Heat-bath dynamics of the paths of a 4-state Markov chain

A doubly infinite sequence of the letters a, b, c, d is a stationary Markov chain, whose transition matrix is [[3,1,1,0], [3,1,0,1], [2,1,0,2], [1,1,2,1]]/5. At rate 1 each site is redrawn given all the others. Bound the generator's gap Δ in equilibrium.

All bounds are rounded outwards (lower ones down, upper ones up). The percentage width comes from the printed bounds, as does the percentage after “at least”, which is rounded down.

Minus the generator is H = Σhᵢ, with projectors hᵢ = 1 − (conditional average over site i). In each context, with a dot for that site, the odds of a:b:c:d are
9:3:2:0 in a·a
3:1:1:0 in a·b
0:1:2:0 in a·d
9:3:0:1 in b·a
3:1:0:1 in b·b
3:0:0:2 in b·c
0:1:0:1 in b·d
6:3:0:2 in c·a
2:1:0:2 in c·b
1:0:0:2 in c·c d·c
0:1:0:2 in c·d
3:3:4:1 in d·a
1:1:2:1 in d·b
0:1:4:1 in d·d
Elsewhere its value is forced.
The moves connect all fillings of 2 or more sites, so only constants are invariant.

Path coupling gives Δ ≥ κ if a one-site difference between two copies always heals faster, by κ, than it spreads. The same update rule extends to forbidden configurations, so the copies may pass through those. The difference heals at rate 1, and spreads at the total variation by which it shifts a neighbour's law. When the site beyond is a, b, c, d, that is:
difference | left | right | worst total
a/b | 2/35, 8/65, 12/55, 8/55 | 1/7, 1/5, 2/5, 2/3 | 146/165
a/c | 5/14, 21/65, 16/33, 7/11 | 37/154, 2/5, 2/3, 2/3 | 43/33
a/d | 9/14, 9/13, 6/11, 25/66 | 57/154, 2/5, 2/3, 1/6 | 53/39
b/c | 2/5, 1/5, 4/15, 3/5 | 21/143, 1/5, 4/15, 1/6 | 13/15
b/d | 3/5, 3/5, 2/5, 4/15 | 60/143, 2/5, 4/15, 2/3 | 19/15
c/d | 1, 3/5, 1/3, 5/6 | 4/11, 2/5, 0, 2/3 | 5/3
So κ = 1 − 5/3 = −2/3, which fails.

H² is H plus anticommutators, and only nearby ones can be negative. They obey {hᵢ,hⱼ} ≥ −c(hᵢ + hⱼ), with c the largest canonical correlation below 1 between the two sites, given the rest. The leading cases, one for each nonzero value:
context | joint weights | c²
a··b | [[9,3,3,0], [3,1,0,1], [2,1,0,2], [0,0,0,0]] | 525x² − 160x + 2 = 0, x = (16 + √214)/105
a··c | [[9,0,0,0], [3,0,0,2], [2,0,0,4], [0,0,0,0]] | 25/63
a··d | [[0,3,6,0], [0,1,0,1], [0,1,0,2], [0,0,0,0]] | 135x² − 87x + 1 = 0, x = (29 + √781)/90
b··c | [[9,0,0,0], [3,0,0,2], [0,0,0,0], [1,0,0,2]] | 76/195
b··d | [[0,3,6,0], [0,1,0,1], [0,0,0,0], [0,1,4,1]] | 75x² − 25x + 1 = 0, x = (5 + √13)/30
c··c | [[6,0,0,0], [3,0,0,2], [0,0,0,0], [2,0,0,4]] | 172/495
d··a | [[9,3,2,0], [9,3,0,1], [12,6,0,4], [3,3,4,1]] | 0.221
d··b | [[3,1,1,0], [3,1,0,1], [4,2,0,4], [1,1,2,1]] | 2475x² − 885x + 64 = 0, x = (59 + √665)/330
d··c | [[3,0,0,0], [3,0,0,2], [4,0,0,8], [1,0,0,2]] | 104/495
d··d | [[0,1,2,0], [0,1,0,1], [0,2,0,4], [0,1,4,1]] | 405x² − 225x + 7 = 0, x = (25 + √485)/90
So c ≤ 0.796: H² ≥ (1 − 2c)H has coefficient −0.592 and fails.

The transfer matrix on a, b, c, d is [[3,1,1,0], [3,1,0,1], [2,1,0,2], [1,1,2,1]]/5. From x(x − 1)(25x² − 3) = 0 its top eigenvalue is 1, with left vector (57, 22, 17, 14) and right (1, 1, 1, 1). So P(aa) = 171/550, P(ab) = 57/550, P(ac) = 57/550, P(ba) = 3/25, P(bb) = 1/25, P(bd) = 1/25, P(ca) = 17/275, P(cb) = 17/550, P(cd) = 17/275, P(da) = 7/275, P(db) = 7/275, P(dc) = 14/275, P(dd) = 7/275.

Upper bounds. A test function Σₓe^(ikx)uₓ gives Δ ≤ f/S, its Dirichlet form over its variance, per site. Below, [w] is 1 where the string w occurs and 0 elsewhere. For u = [c] − [d] at k = π, f sums probability × rate × |change|² over one direction of each move that contributes: (c→b)b 17/550 × 1/5 × 1; (d→b)b 7/275 × 1/5 × 1; a(c→a)a 57/1375 × 9/14 × 1; a(c→a)b 57/2750 × 3/5 × 1; a(c→b)a 57/1375 × 3/14 × 1; a(c→b)d 57/1375 × 1/3 × 1; b(d→a)a 1/125 × 9/13 × 1; b(d→a)b 1/125 × 3/5 × 1; b(d→a)c 2/125 × 3/5 × 1; b(d→b)a 1/125 × 3/13 × 1; b(d→b)d 1/125 × 1/2 × 1; c(d→a)a 17/1375 × 6/11 × 1; c(d→a)b 17/1375 × 2/5 × 1; c(d→a)c 34/1375 × 1/3 × 1; c(d→b)a 17/1375 × 3/11 × 1; c(d→b)d 17/1375 × 1/3 × 1; d(c→a)a 28/1375 × 3/11 × 1; d(c→a)b 14/1375 × 1/5 × 1; d(c→b)a 28/1375 × 3/11 × 1; d(c→b)d 28/1375 × 1/6 × 1; d(d→a)a 7/1375 × 3/11 × 1; d(d→a)b 7/1375 × 1/5 × 1; d(d→a)c 14/1375 × 1/3 × 1; d(d→b)a 7/1375 × 3/11 × 1; d(d→b)d 7/1375 × 1/6 × 1; d(d→c)a 7/1375 × 4/11 × 4; d(d→c)b 7/1375 × 2/5 × 4; d(d→c)d 7/1375 × 2/3 × 4. S is the Fourier sum of the covariances at all distances, and both come from unrounded values. The best few distinct bounds from each length of string, with k the best multiple of π/2 or π/3 for each u:
u | mean | covariance at distance 0, 1, … | k | S | f | Δ ≤
[c] | 17/110 | 0.131, −289/12100, 799/60500 | π | 0.21496 | 0.091788 | 0.428
[d] | 7/55 | 336/3025, 28/3025, 217/15125 | 0 | 0.165 | 0.0736 | 0.447
[a] − [d] | 43/110 | 0.493, 0.158, 0.0497 | 0 | 0.965 | 0.349 | 0.362
[c] − [d] | 3/110 | 0.281, −213/2420, 0.0331 | π | 0.556 | 0.180 | 0.324
[cd] | 17/275 | 0.0580, −289/75625, 459/75625 | π | 6154/75625 | 11458/226875 | 337/543
[dc] | 14/275 | 0.0483, −196/75625, 84/15125 | π | 0.0665 | 0.0471 | 0.709
Optimizing u on 2, 3, 4, 5 sites (9, 29, 93, 299 parameters, 0.4 s) gives Δ ≤ 0.280, 0.2617, 0.2601, 0.2598 at k = π.

Lower bounds. Let εₘ be the least nonzero level of m consecutive terms with the worst fixed boundary. Terms more than 1 apart commute, so their products are ≥ 0, and ‖h‖ ≤ 1. Squaring the block and adding its translates, as Knabe did, then gives Δ ≥ (mεₘ − 1)/(m − 1), which no length below makes positive. Gosset and Mozgunov's weights j(m + 1 − j) on the terms give (25/21)(ε₄ − 1/5) at m = 4. A semidefinite program also finds a γ for which H² − γH splits into positive m-term pieces and positive distant products, so Δ ≥ γ.
m | largest matrix | εₘ ≥ | that boundary | Gosset–Mozgunov | unknowns in the program | γ | seconds
2 | 13 | 0.2045 | a…d | none | 39 | 0.0259 | 0.1
3 | 42 | 0.2253 | a…d | none | 552 | 0.235 | 0.4
4 | 135 | 0.2155 | a…d | 0.0184 | 6184 | 0.2555 | 48

So 0.2555 ≤ Δ ≤ 0.2598, a width of 1.7% of the upper bound. The level ε₄ ≤ 0.2156, with 5, 17, 46, 32% of its energy on successive terms, lies at least 15% below Δ: the ends put it inside the bulk gap.